Three spins coupled to three boson modes

X and Z are Pauli matrices, a string is a product of them, and a₁, a₂ and a₃ annihilate bosons. Enclose the lowest eigenvalue E₀ of
  (a) H = −Z₁Z₂ − 2Z₁Z₃ − 4X₁ − 3X₂ − 3X₃ + 4a₁†a₁ + (a₁ + a₁†)(Z₁ + Z₂ + Z₃) + a₂†a₂ + (a₂ + a₂†)(−Z₁ − Z₃) + a₃†a₃ + (a₃ + a₃†)(Z₂ + 2Z₃)
  (b) H = −Z₁Z₂ + Z₁Z₃ − 3X₁ − 2X₂ − 3X₃ + 4a₁†a₁ + (a₁ + a₁†)(2Z₁ + 2Z₂ + 2Z₃) + a₂†a₂ + (a₂ + a₂†)(2Z₁ + Z₃) + a₃†a₃ + (a₃ + a₃†)(Z₂ − Z₃)
  (c) H = Z₁Z₂ − 2Z₁Z₃ − 4X₁ − 3X₂ − 2X₃ + a₁†a₁ + (a₁ + a₁†)(2Z₁ + 2Z₂ + Z₃) + 4a₂†a₂ + (a₂ + a₂†)(Z₁ + Z₃) + a₃†a₃ + (a₃ + a₃†)(Z₂ + 2Z₃)
  (d) H = Z₁Z₂ − Z₁Z₃ − 2X₁ − 3X₂ − 3X₃ + a₁†a₁ + (a₁ + a₁†)(2Z₁ + Z₂ + Z₃) + 4a₂†a₂ + (a₂ + a₂†)(Z₁ + Z₃) + 4a₃†a₃ + (a₃ + a₃†)(Z₂ − Z₃)

Bounds are rounded outwards (lower ones down, upper ones up). Percentages come from the rounded numbers as printed.

(a) A mode of frequency ω that couples to a spin operator Q has ωa†a + (a + a†)Q = ω(a + Q/ω)†(a + Q/ω) − Q²/ω. The first term is nonnegative, and is dropped. Here Q²/ω is
  (Z₁ + Z₂ + Z₃)²/4 = 3/4 + (1/2)Z₁Z₂ + (1/2)Z₁Z₃ + (1/2)Z₂Z₃, for a₁
  (−Z₁ − Z₃)²/1 = 2 + 2Z₁Z₃, for a₂
  (Z₂ + 2Z₃)²/1 = 5 + 4Z₂Z₃, for a₃
so H ≥ −31/4 + K, with K = −(3/2)Z₁Z₂ − (9/2)Z₁Z₃ − 4X₁ − 3X₂ − 3X₃ − (9/2)Z₂Z₃. On any set of mutually anticommuting strings P, Σ⟨P⟩² ≤ 1, because the operator Σ⟨P⟩P has the mean Σ⟨P⟩² and squares to that same number. These inequalities can be added with weights. The weighted sets
  1 × {Z₁Z₂, X₁}
  2 × {Z₁Z₃, X₁}
  1 × {Z₁Z₃, X₃}
  2 × {X₂, Z₂Z₃}
  1 × {X₃, Z₂Z₃}
add up to ⟨Z₁Z₂⟩² + 3⟨Z₁Z₃⟩² + 3⟨X₁⟩² + 2⟨X₂⟩² + 2⟨X₃⟩² + 3⟨Z₂Z₃⟩² ≤ 7. By Cauchy–Schwarz, with each squared coupling divided by its coefficient in that sum,
  ⟨K⟩² ≤ 7·((9/4)/1 + (81/4)/3 + 16/3 + 9/2 + 9/2 + (81/4)/3) = 2527/12,
so E₀ ≥ −31/4 − 19√21/6 ≥ −22.2615.

For an upper bound, give the spins (⟨Z⟩, ⟨X⟩) = (0.8, 0.6), (0.96, 0.28), (0.96, 0.28), so that ⟨Q⟩ is 2.72 for a₁, −1.76 for a₂ and 2.88 for a₃. A coherent state with a = −⟨Q⟩/ω adds −⟨Q⟩²/ω, and ⟨H⟩ = −0.8·0.96 − 2·0.8·0.96 − 4·0.6 − 3·0.28 − 3·0.28 − 0.25·7.3984 − 3.0976 − 8.2944 = −19.6256.

Hence −22.2615 ≤ E₀ ≤ −19.6256, a gap of 13% of the trial energy's depth below the mean over all spin states with no bosons (at 0).

(b) Here Q²/ω is
  (2Z₁ + 2Z₂ + 2Z₃)²/4 = 3 + 2Z₁Z₂ + 2Z₁Z₃ + 2Z₂Z₃, for a₁
  (2Z₁ + Z₃)²/1 = 5 + 4Z₁Z₃, for a₂
  (Z₂ − Z₃)²/1 = 2 − 2Z₂Z₃, for a₃
so H ≥ −10 + K, with K = −3Z₁Z₂ − 5Z₁Z₃ − 3X₁ − 2X₂ − 3X₃. The weighted sets
  1 × {Z₁Z₂, X₁}
  2 × {Z₁Z₂, X₂}
  2 × {Z₁Z₃, X₁}
  3 × {Z₁Z₃, X₃}
add up to 3⟨Z₁Z₂⟩² + 5⟨Z₁Z₃⟩² + 3⟨X₁⟩² + 2⟨X₂⟩² + 3⟨X₃⟩² ≤ 8. By Cauchy–Schwarz,
  ⟨K⟩² ≤ 8·(9/3 + 25/5 + 9/3 + 4/2 + 9/3) = 128,
so E₀ ≥ −10 − 8√2 ≥ −21.3138.

For an upper bound, give the spins (⟨Z⟩, ⟨X⟩) = (−0.96, 0.28), (−0.96, 0.28), (−0.96, 0.28), so that ⟨Q⟩ is −5.76 for a₁, −2.88 for a₂ and 0 for a₃. Then ⟨H⟩ = −(−0.96)·(−0.96) + (−0.96)·(−0.96) − 3·0.28 − 2·0.28 − 3·0.28 − 0.25·33.1776 − 8.2944 = −18.8288.

Hence −21.3138 ≤ E₀ ≤ −18.8288, a gap of 13% of the trial energy's depth below the mean over all spin states with no bosons (at 0).

(c) Here Q²/ω is
  (2Z₁ + 2Z₂ + Z₃)²/1 = 9 + 8Z₁Z₂ + 4Z₁Z₃ + 4Z₂Z₃, for a₁
  (Z₁ + Z₃)²/4 = 1/2 + (1/2)Z₁Z₃, for a₂
  (Z₂ + 2Z₃)²/1 = 5 + 4Z₂Z₃, for a₃
so H ≥ −29/2 + K, with K = −7Z₁Z₂ − (13/2)Z₁Z₃ − 4X₁ − 3X₂ − 2X₃ − 8Z₂Z₃. The weighted sets
  4 × {Z₁Z₂, X₁}
  2 × {Z₁Z₃, X₁}
  2 × {Z₁Z₃, X₃}
  4 × {X₂, Z₂Z₃}
  1 × {X₃, Z₂Z₃}
add up to 4⟨Z₁Z₂⟩² + 4⟨Z₁Z₃⟩² + 6⟨X₁⟩² + 4⟨X₂⟩² + 3⟨X₃⟩² + 5⟨Z₂Z₃⟩² ≤ 13. By Cauchy–Schwarz,
  ⟨K⟩² ≤ 13·(49/4 + (169/4)/4 + 16/6 + 9/4 + 4/3 + 64/5) = 43537/80,
so E₀ ≥ −37.8284.

For an upper bound, give the spins (⟨Z⟩, ⟨X⟩) = (−0.96, 0.28), (−1, 0), (−1, 0), so that ⟨Q⟩ is −4.92 for a₁, −1.96 for a₂ and −3 for a₃. Then ⟨H⟩ = (−0.96)·(−1) − 2·(−0.96)·(−1) − 4·0.28 − 24.2064 − 0.25·3.8416 − 9 = −36.2468.

Hence −37.8284 ≤ E₀ ≤ −36.2468, a gap of 4.4% of the trial energy's depth below the mean over all spin states with no bosons (at 0).

(d) Here Q²/ω is
  (2Z₁ + Z₂ + Z₃)²/1 = 6 + 4Z₁Z₂ + 4Z₁Z₃ + 2Z₂Z₃, for a₁
  (Z₁ + Z₃)²/4 = 1/2 + (1/2)Z₁Z₃, for a₂
  (Z₂ − Z₃)²/4 = 1/2 − (1/2)Z₂Z₃, for a₃
so H ≥ −7 + K, with K = −3Z₁Z₂ − (11/2)Z₁Z₃ − 2X₁ − 3X₂ − 3X₃ − (3/2)Z₂Z₃. The weighted sets
  1 × {Z₁Z₂, X₁}
  3 × {Z₁Z₂, X₂}
  2 × {Z₁Z₃, X₁}
  5 × {Z₁Z₃, X₃}
  2 × {X₂, Z₂Z₃}
add up to 4⟨Z₁Z₂⟩² + 7⟨Z₁Z₃⟩² + 3⟨X₁⟩² + 5⟨X₂⟩² + 5⟨X₃⟩² + 2⟨Z₂Z₃⟩² ≤ 13. By Cauchy–Schwarz,
  ⟨K⟩² ≤ 13·(9/4 + (121/4)/7 + 4/3 + 9/5 + 9/5 + (9/4)/2) = 137917/840,
so E₀ ≥ −19.8136.

For an upper bound, give the spins (⟨Z⟩, ⟨X⟩) = (1, 0), (0.96, 0.28), (0.96, 0.28), so that ⟨Q⟩ is 3.92 for a₁, 1.96 for a₂ and 0 for a₃. Then ⟨H⟩ = 0.96 − 0.96 − 3·0.28 − 3·0.28 − 15.3664 − 0.25·3.8416 = −18.0068.

Hence −19.8136 ≤ E₀ ≤ −18.0068, a gap of 10% of the trial energy's depth below the mean over all spin states with no bosons (at 0).